Classical spins with pseudo-dipolar and single-ion terms on the kagome lattice, with J₁, J₂, P₂ and A

The infinite kagome lattice consists of the integer points (x, y) with x and y not both even, with metric R² = x² + xy + y². Each site has a classical unit vector S in three dimensions, and each pair of class 1 has the energy J₁ S·S′ and each pair of class 2 has the energy J₂ S·S′ + P₂(n·S)(n·S′). For the separation (x, y) from S to S′, n is the shortest integer vector along (x + y, −x, −y). Each site adds A(S_x + S_y + S_z)².

class | R² | example | pairs per site
1 | 1 | (1,0) to (0,1) | 2
2 | 3 | (−1,0) to (0,1) | 2

Bound the ground-state energy per site, E₀, for (J₁, J₂, P₂, A) = (6, 2, −2, −1), (−6, 1, 2, 3), (−3, 2, −2, −3) and (2, 1, 1, 1).

Decimal bounds are rounded outwards (lower ones down, upper ones up). Gaps come from the printed bounds.

The Luttinger–Tisza method relaxes |S| = 1 on every site to ⟨|S|²⟩ = 1 on average. The energy is then a quadratic form in Fourier modes, so E₀ ≥ min λ(k), where λ is the lowest eigenvalue of Λ = ½ Σ M e^(ik·r), summed over the separations r from one sublattice to another, with M the matrix of a bond S·MS′ (and twice the single-ion matrix at r = 0). Here k·r = ux + vy, and the sublattices are those of (0,1), (1,0) and (1,1). The nonzero upper entries are
Λ(1x,1x) = Λ(1x,1y) = Λ(1x,1z) = Λ(1y,1y) = Λ(1y,1z) = Λ(1z,1z) = Λ(2x,2x) = Λ(2x,2y) = Λ(2x,2z) = Λ(2y,2y) = Λ(2y,2z) = Λ(2z,2z) = Λ(3x,3x) = Λ(3x,3y) = Λ(3x,3z) = Λ(3y,3y) = Λ(3y,3z) = Λ(3z,3z) = A
Λ(1x,2x) = J₁ cos(u−v) + J₂ cos(u+v) + 4P₂ cos(u+v)
Λ(1x,2y) = Λ(1x,2z) = Λ(1y,2x) = Λ(1z,2x) = −2P₂ cos(u+v)
Λ(1x,3x) = Λ(1y,3y) = J₁ cos u + J₂ cos(u−2v) + P₂ cos(u−2v)
Λ(1x,3y) = Λ(1y,3x) = P₂ cos(u−2v)
Λ(1x,3z) = Λ(1y,3z) = Λ(1z,3x) = Λ(1z,3y) = −2P₂ cos(u−2v)
Λ(1y,2y) = Λ(1z,2z) = J₁ cos(u−v) + J₂ cos(u+v) + P₂ cos(u+v)
Λ(1y,2z) = Λ(1z,2y) = P₂ cos(u+v)
Λ(1z,3z) = J₁ cos u + J₂ cos(u−2v) + 4P₂ cos(u−2v)
Λ(2x,3x) = Λ(2z,3z) = J₁ cos v + J₂ cos(2u−v) + P₂ cos(2u−v)
Λ(2x,3y) = Λ(2y,3x) = Λ(2y,3z) = Λ(2z,3y) = −2P₂ cos(2u−v)
Λ(2x,3z) = Λ(2z,3x) = P₂ cos(2u−v)
Λ(2y,3y) = J₁ cos v + J₂ cos(2u−v) + 4P₂ cos(2u−v)

Symmetric points of the zone, with some exact eigenvalues, are:
k₁ = (0°, 0°): −J₁ − J₂ − 9P₂, 3P₂ − J₁ − J₂, 3A − J₁ − J₂ (×2), 2J₁ + 2J₂ + 3A, and four more
k₂ = (90°, 0°): J₁ − J₂ − 6P₂, J₁ − J₂, 0 (×2), J₂ − J₁, J₁ − J₂ + 3A, 3A, J₂ + 3A − J₁, J₂ + 6P₂ − J₁
k₃ = (−60°, 60°): (J₁ − 2J₂ − 18P₂)/2, (J₁ − 2J₂ + 6P₂)/2, (J₁ − 2J₂ + 6A)/2 (×2), 2J₂ + 3A − J₁, and four more

For (6, 2, −2, −1), the largest singular value of M is 6 in class 1 and 10 in class 2, and the single-ion term is at least −3, so term by term E₀ ≥ −2·6 − 2·10 − 3 = −35.
In floating point, λ = −14, −16, −15.5934 at the symmetric points. The least found is −16, at k₂. A grid of N steps along each reciprocal period misses at most B(2π/N)²/8, where B sums bounds on Λ's second derivatives in those phases. With B = 34, the grids N = 8, 64, 8192 (refined only where needed, in interval arithmetic) each have the least λ = −16, and so prove E₀ ≥ −18.7, −16.041, −16.0001, in 0.6 s. The eigenvector at (90°, 0°) would need |S|² = (0, 3/2, 3/2) on the sublattices.
Coplanar spins, optimized in the 9-site cell with periods (2,2), (−2,4) (directions not listed), have energies per site, coupling by coupling, of (−5.57153, 3.22785, −13.10058, −0.00000008) and E ≤ −15.4442. So −16.0001 ≤ E₀ ≤ −15.4442. Relative to the size of the upper bound, the gaps were 127% (terms) and 3.6% (Luttinger–Tisza).

For (−6, 1, 2, 3), the largest singular value of M is 6 in class 1 and 13 in class 2, and the single-ion term is at least 0, so term by term E₀ ≥ −2·6 − 2·13 = −38.
Here λ = −13, −19, −22 at the symmetric points. The least found is −22, at k₃. With B = 83/2, the grids N = 8, 64, 8192 have the least λ = −21.3206, −21.9869, −22.0000, and so prove E₀ ≥ −24.6, −22.037, −22.0001, in 0.1 s.
Coplanar spins with periods (2,2), (−2,4), pointing along [1,−1,0] at (1,0), (1,2); [−1,0,1] at (0,1), (2,1); [0,−1,1] at (1,1); [−1,1,0] at (3,0); [1,0,−1] at (0,3); [0,1,−1] at (3,1), (1,3), have energies (−2, −1, −18, 0) and E = −21. So −22.0001 ≤ E₀ ≤ −21. The gaps were 81% (terms) and 4.8% (Luttinger–Tisza).

For (−3, 2, −2, −3), the largest singular value of M is 3 in class 1 and 10 in class 2, and the single-ion term is at least −9, so term by term E₀ ≥ −2·3 − 2·10 − 9 = −35.
Here λ = −15.5934, −14, −25/2 at the symmetric points. The least found is −15.5934, at k₁. With B = 65/2, the grids N = 8, 64, 8192 each have the least λ = −15.59339, and so prove E₀ ≥ −18.1, −15.633, −15.5934, in 0.2 s.
Noncoplanar spins, optimized in the 6-site cell with periods (2,0), (−2,4) (directions not listed), have energies (−4.9282, 2.2952, −10.2672, −2.2280) and E ≤ −15.1282. So −15.5934 ≤ E₀ ≤ −15.1282. The gaps were 131% (terms) and 3.1% (Luttinger–Tisza).

For (2, 1, 1, 1), the largest singular value of M is 2 in class 1 and 7 in class 2, and the single-ion term is at least 0, so term by term E₀ ≥ −2·2 − 2·7 = −18.
Here λ = −12, −5, −9 at the symmetric points. The least found is −12, at k₁. With B = 43/2, the grids N = 8, 64, 8192 each have the least λ = −12, and so prove E₀ ≥ −13.7, −12.026, −12.0001.
Coplanar spins with periods (2,0), (0,2), pointing along [1,−1,0] at (1,0); [−1,0,1] at (0,1); [0,1,−1] at (1,1), have energies (−2, −1, −9, 0) and E = −12. So −12.0001 ≤ E₀ ≤ −12. The gaps were 50% (terms) and 0.00083% (Luttinger–Tisza, all from the grid and rounding).